Extended Bose–Hubbard model on the square bilayer at fixed chemical potential: moment bootstrap

Each site of the infinite square bilayer (one layer directly above the other) holds any number of bosons, n = b†b. A site has 4 in-plane bonds and 1 interlayer bond.
H = −Σ_in-plane (b_i†b_j + h.c.) − ½ Σ_interlayer (b_i†b_j + h.c.) + 2 Σ_in-plane n_i n_j + Σ_interlayer n_i n_j + 15 Σ n_i(n_i − 1) − 9 Σ n_i.
Bound e, the lowest energy per site over all particle numbers.

Bounds and proved ranges are rounded outwards (lower ends down, upper ends up). Gaps come from the rounded bounds.

For a first lower bound, dropping (b_i − b_j)†(b_i − b_j) ≥ 0 and n_i n_j ≥ 0 from every bond leaves 15n(n − 1) − (27/2)n on each site. For n = 0, 1, 2, … this convex function starts 0, −27/2, 3, 99/2, so e ≥ −27/2.

Trial states give the upper bounds −5.31 from a mean-field product with ⟨n⟩ = 0.75 and |⟨b⟩| = 0.56; −5.42 from a product of clusters of 4 sites.

The bootstrap works with the moments of a large periodic lattice's ground state, which stays a ground state when averaged over the space group, complex conjugation and the global phase. Let 1 be a neighbour of site 0 across an in-plane bond and 2 be a neighbour across an interlayer bond, and average over the choices. Then
e = −9⟨n⟩ + 15⟨b†²b²⟩ − 4⟨b₀†b₁⟩ − ½⟨b₀†b₂⟩ + 4⟨n₀n₁⟩ + ½⟨n₀n₂⟩.
Minimizing this under constraints that the ground state obeys gives a lower bound. For any operators O, the matrix ⟨O†O′⟩ is positive (positivity), and ⟨[H, O]⟩ = 0 (stationarity). As no O can lower the energy, the matrix G(O, O′) = ½⟨O†[H, O′] + O′†[H, O]⟩ is positive too (stability). For example,
G(b, b) = 9⟨n⟩ − 30⟨b†²b²⟩ + 4⟨b₀†b₁⟩ + ½⟨b₀†b₂⟩ − 8⟨n₀n₁⟩ − ⟨n₀n₂⟩
G(b†, b†) = −9 + 60⟨n⟩ + 30⟨b†²b²⟩ − 4⟨b₀†b₁⟩ − ½⟨b₀†b₂⟩ + 8⟨n₀n₁⟩ + ⟨n₀n₂⟩
G(n, n) = 4⟨b₀†b₁⟩ + ½⟨b₀†b₂⟩
G(b², b²) = −12⟨b†²b²⟩ − 60⟨b†³b³⟩ + 8⟨b₀†²b₀b₁⟩ + ⟨b₀†²b₀b₂⟩ − 16⟨b₀†²b₁†b₀²b₁⟩ − 2⟨b₀†²b₂†b₀²b₂⟩
G(b†b², b†b²) = −21⟨b†²b²⟩ − 81⟨b†³b³⟩ − 30⟨b†⁴b⁴⟩ + 8⟨b₀†²b₀b₁⟩ + ⟨b₀†²b₀b₂⟩ − 8⟨b₀†²b₁†b₀²b₁⟩ − ⟨b₀†²b₂†b₀²b₂⟩ + 4⟨b₀†³b₀²b₁⟩ + ½⟨b₀†³b₀²b₂⟩ − 8⟨b₀†³b₁†b₀³b₁⟩ − ⟨b₀†³b₂†b₀³b₂⟩
G(b†², b†²) = 24 + 444⟨n⟩ + 372⟨b†²b²⟩ + 60⟨b†³b³⟩ − 16⟨b₀†b₁⟩ − 2⟨b₀†b₂⟩ + 64⟨n₀n₁⟩ + 8⟨n₀n₂⟩ − 8⟨b₀†²b₀b₁⟩ − ⟨b₀†²b₀b₂⟩ + 16⟨b₀†²b₁†b₀²b₁⟩ + 2⟨b₀†²b₂†b₀²b₂⟩
G(b, b†b²) = −21⟨b†²b²⟩ − 30⟨b†³b³⟩ + 4⟨b₀†²b₀b₁⟩ + ½⟨b₀†²b₀b₂⟩ − 8⟨b₀†²b₁†b₀²b₁⟩ − ⟨b₀†²b₂†b₀²b₂⟩

The first rung is positivity for the operators 1, b₀², b₀³, and b, b† and n on site 0 and its 5 neighbours. Later rungs add stationarity and stability, which grow with the moments in use, and these groups of operators with their adjoints (not counting any that the first rung has):
hops (10 operators): b_i†b_j, n_j on bonds at site 0
far (24 operators): b within two steps
cubics (52 operators): b_i, n_i b_i, n_i b_j, b_i†b_j² on the hops' bonds
pairs (21 operators): b_i², b_i b_j there
quartics (31 operators): b_i†²b_i², b_i†²b_i b_j, n_i n_j there
integers: ⟨O†(n₀ − m)(n₀ − m − 1)O′⟩ is positive, for m = 0…3 and O of degree 2 or less
Each dual certificate is checked in interval arithmetic. Its residual is controlled by a priori bounds ⟨b†ᵏbᵏ⟩ ≤ 1.5, 0.66, 0.18, 0.077, … for k = 1, 2, …, which follow from G(bᵏ, bᵏ) ≥ 0.

Each row keeps the earlier constraints. Where there was a choice, the first column shows the gap that each candidate would leave, and the best was taken. Gaps to −5.42 are relative to the size of the best trial state's hopping energy, which is 1.51.
gap if added | added | moments | largest matrix | e ≥ | gap | seconds (other candidates excluded)
– | first rung | 13 | 7 | −9.01 | 238% | 0.04
– | stationarity and stability | 36 | 7 | −9.01 | 238% | 0.02
hops 113%, far 238%, cubics 61%, pairs 238%, quartics 238%, integers 230% | cubics | 105 | 32 | −6.34 | 61% | 0.08
hops 52%, far 56%, pairs 58%, quartics 48%, integers 61% | quartics | 226 | 38 | −6.15 | 48% | 0.1
hops 37%, far 46%, pairs 46%, integers 45% | hops | 999 | 48 | −5.98 | 37% | 3
far 34%, pairs 34%, integers 33% | integers | 999 | 48 | −5.92 | 33% | 2
far 30%, pairs 32% | far | 1408 | 48 | −5.87 | 30% | 5
– | pairs | 1408 | 48 | −5.87 | 30% | 7
The last rung has 82 stationarity equations. Its gap is 71% without stability, 48% without quartics, 40% without hops, 36% without cubics, 32% without far, 31% without integers and still 30% without pairs or without stationarity.

Some optimal moments of the first and last rungs follow. They are uncertified, and quantities at an optimum use their unrounded values. Extremizing a moment on the last rung, with the energy held below the best trial state's, proves a range for it. A dash marks a first-rung moment that isn't in e, or a range that wasn't calculated.
moment | first rung | last rung | proved range
⟨n⟩ | 1.00 | 0.73 | 0.57 to 0.91
⟨b†²b²⟩ | 0.000 | 0.027 | 0.004 to 0.042
⟨b₀†b₁⟩ | 1.00 | 0.40 | 0.21 to 0.43
⟨b₀†b₂⟩ | 1.000 | 0.352 | –
⟨n₀n₁⟩ | 1.000 | 0.466 | –
⟨b†³b³⟩ | – | 0.0003 | –
At the last optimum, G(b, b†b²)² ≤ G(b, b) G(b†b², b†b²) reads 0.280² ≤ 3.35 × 0.118. The density is strictly between 0 and 1, which excludes a Mott insulator of integer filling. In all, −5.87 ≤ e ≤ −5.42. Fitted to the last rung's moments, the operator A ≈ b₀ + 1.62n₀b₀ − 0.47 Σ_in-plane b_j − 0.011 Σ_interlayer b_j + 0.29n₀ Σ_in-plane b_j − 0.0022n₀ Σ_interlayer b_j − 0.33 Σ_in-plane n_j b_j + 0.49 Σ_interlayer n_j b_j has ⟨A†A⟩ = 0.047 before rounding, against 0.73 for its first term alone, so its square is a nearly tight constraint.

With stationarity, stability, cubics, quartics and hops added, at other chemical potentials:
coefficient of Σ n | e ≥ | trial state's e | ⟨n⟩
−3/2 | −1.58 | −1.19 | 0.26 to 0.59
−33/2 | −12.61 | −12.29 | 0.86 to 1.02
−24 | −20.01 | −19.79 | 0.959 to 1.056